Exact dimer ground states of a spin-(½, ½, 3/2, 3/2) chain with two dimers per cell

Each cell n ∈ ℤ has spins aₙ, bₙ, cₙ and dₙ of lengths ½, ½, 3/2 and 3/2 (ħ = 1), in that order. With Tₙ = aₙ + bₙ and Uₙ = cₙ + dₙ,

H = D + λV, D = Σₙ [0.5 Tₙ² + 0.5 Uₙ²], V = Σₙ [dₙ·Tₙ₊₁ + cₙ·Tₙ + dₙ·Tₙ + 2 bₙ·Uₙ].

Singlets on these dimers have energy 0. Bracket the range −λ₋ ≤ λ ≤ λ₊ in which no state is lower.

Bounds are rounded outwards (lower ones down, upper ones up), but values after ≈ are rounded to the nearest. Percentages come from the printed bounds.

If C is a spin, or a sum of spins, outside a dimer of total spin T, and has length at most ℓ, then −r T²/2 ≤ C·T ≤ ℓ T²/2, with r = 1 for ℓ = ½ and ℓ + 1 otherwise, the triplet being the worst case. H ≥ 0 as long as each dimer's term in D pays for its terms in λV.

For λ > 0, the terms of V, grouped by dimer, obey (dₙ₋₁ + cₙ + dₙ)·Tₙ ≥ −(11/2) Tₙ²/2 and 2 bₙ·Uₙ ≥ −2 Uₙ²/2, so λ₊ ≥ 2/11. H is also the sum of the translates of

0.5 T₂² + 0.5 U₂² + λ[d₁·T₂ + c₂·T₂ + d₂·T₂ + 2 b₂·U₂],

which on d₁…d₂ first turns negative at |λ| = 0.4000 for total spin ½, 0.3760 for 3/2, 0.5452 for 5/2 and 0.7469 for 7/2 (and no sooner for any other), so λ₊ ≥ 0.376.

Any state with ⟨λV⟩ < 0 wins once |λ| > ⟨D⟩/|⟨V⟩|. Trial states that gained little or nothing are left out. As a product state that repeats every two cells, couple a₁ with b₁ to a singlet, so that ⟨a₁·b₁⟩ = −3/4; couple c₁ + a₂ (spin 2) with d₁ to total spin ½, pointing up, so that ⟨c₁·d₁⟩ = −27/8, ⟨d₁·a₂⟩ = −9/8, ⟨cᶻ₁⟩ = 3/4, ⟨aᶻ₂⟩ = 1/4 and ⟨dᶻ₁⟩ = −1/2; couple b₂ + c₂ (spin 2) with d₂ to total spin ½, pointing down, so that ⟨b₂·d₂⟩ = −9/8, ⟨c₂·d₂⟩ = −27/8, ⟨bᶻ₂⟩ = −1/4, ⟨cᶻ₂⟩ = −3/4 and ⟨dᶻ₂⟩ = 1/2. Per cell this has ⟨D⟩ = 23/32 and ⟨V⟩ = −35/32, so λ₊ ≤ 23/35 ≈ 0.6571. The best state of a finite run, with singlets elsewhere, gives λ₊ ≤ 1/2 on a₁…d₁ (total spin 0), 0.4316 on c₁…d₂ (0) and 0.4234 on a₁…d₂ (0). Matrix-product states of bond dimension χ give λ₊ ≤ 1.6238/3.9315 ≤ 0.4131 (χ = 8) and 1.5683/3.8074 ≤ 0.412 (χ = 16). Sharing each term among its copies in a cluster, equally or optimally, gives these lower bounds on λ₊:

best cluster tried of each length | equal shares | optimized | short of 0.412 by | time
d₁…d₂ | 0.376 | 0.376 | 8.7% | 0.03 s
a₁…b₂ | 0.3749 | 0.379 | 8.0% | 0.03 s
d₁…b₃ | 0.338 | 0.394 | 4.4% | 0.07 s
c₁…b₃ | 0.239 | 0.394 | 4.4% | 0.9 s
b₁…b₃ | 0.309 | 0.398 | 3.4% | 5 s

So 0.398 ≤ λ₊ ≤ 0.412. The lower bound comes from the row b₁…b₃, and the upper from the state with χ = 16, by separate certificates that are not printed.

For λ < 0, the terms of −V, grouped by dimer, obey −(dₙ₋₁ + cₙ + dₙ)·Tₙ ≥ −(9/2) Tₙ²/2 and −2 bₙ·Uₙ ≥ −Uₙ²/2, so λ₋ ≥ 2/9. H is also the sum of the translates of

0.125 T₁² + 0.375 T₂² + 0.5 U₁² + λ[d₁·T₂ + c₁·T₁ + d₁·T₁ + 2 b₁·U₁],

which on a₁…b₂ first turns negative at |λ| = 0.6849 for total spin 1, 0.61895 for 2, 0.6362 for 3 and 0.7600 for 4 (and no sooner for any other), so λ₋ ≥ 0.618.

As a product state that repeats every cell, couple d₁ + a₂ (spin 2) with c₁ to total spin ½, pointing up, so that ⟨c₁·d₁⟩ = −27/8, ⟨c₁·a₂⟩ = −9/8, ⟨dᶻ₁⟩ = 3/4, ⟨aᶻ₂⟩ = 1/4 and ⟨cᶻ₁⟩ = −1/2; point b₁ up. Per cell this has ⟨D⟩ = 5/4 and ⟨V⟩ = 25/16, so λ₋ ≤ 4/5. Finite runs give λ₋ ≤ 0.7019 on c₁…d₂ (total spin 2) and 0.6798 on a₁…d₂ (2). Matrix-product states give λ₋ ≤ 2.5673/3.8975 ≤ 0.6588 (χ = 4), 2.0811/3.2622 ≤ 0.638 (χ = 8) and 2.0115/3.1595 ≤ 0.6367 (χ = 16). Clusters give these lower bounds on λ₋:

best cluster tried of each length | equal shares | optimized | short of 0.6367 by | time
d₁…d₂ | 0.571 | 0.571 | 10% | 0.04 s
a₁…b₂ | 0.543 | 0.6189 | 2.8% | 0.04 s
d₁…b₃ | 0.545 | 0.619 | 2.8% | 0.1 s
a₁…d₂ | 0.465 | 0.620 | 2.6% | 0.8 s
b₁…b₃ | 0.511 | 0.622 | 2.3% | 4 s

So 0.622 ≤ λ₋ ≤ 0.6367. The lower bound comes from the row b₁…b₃, and the upper from the state with χ = 16, by separate certificates that are not printed.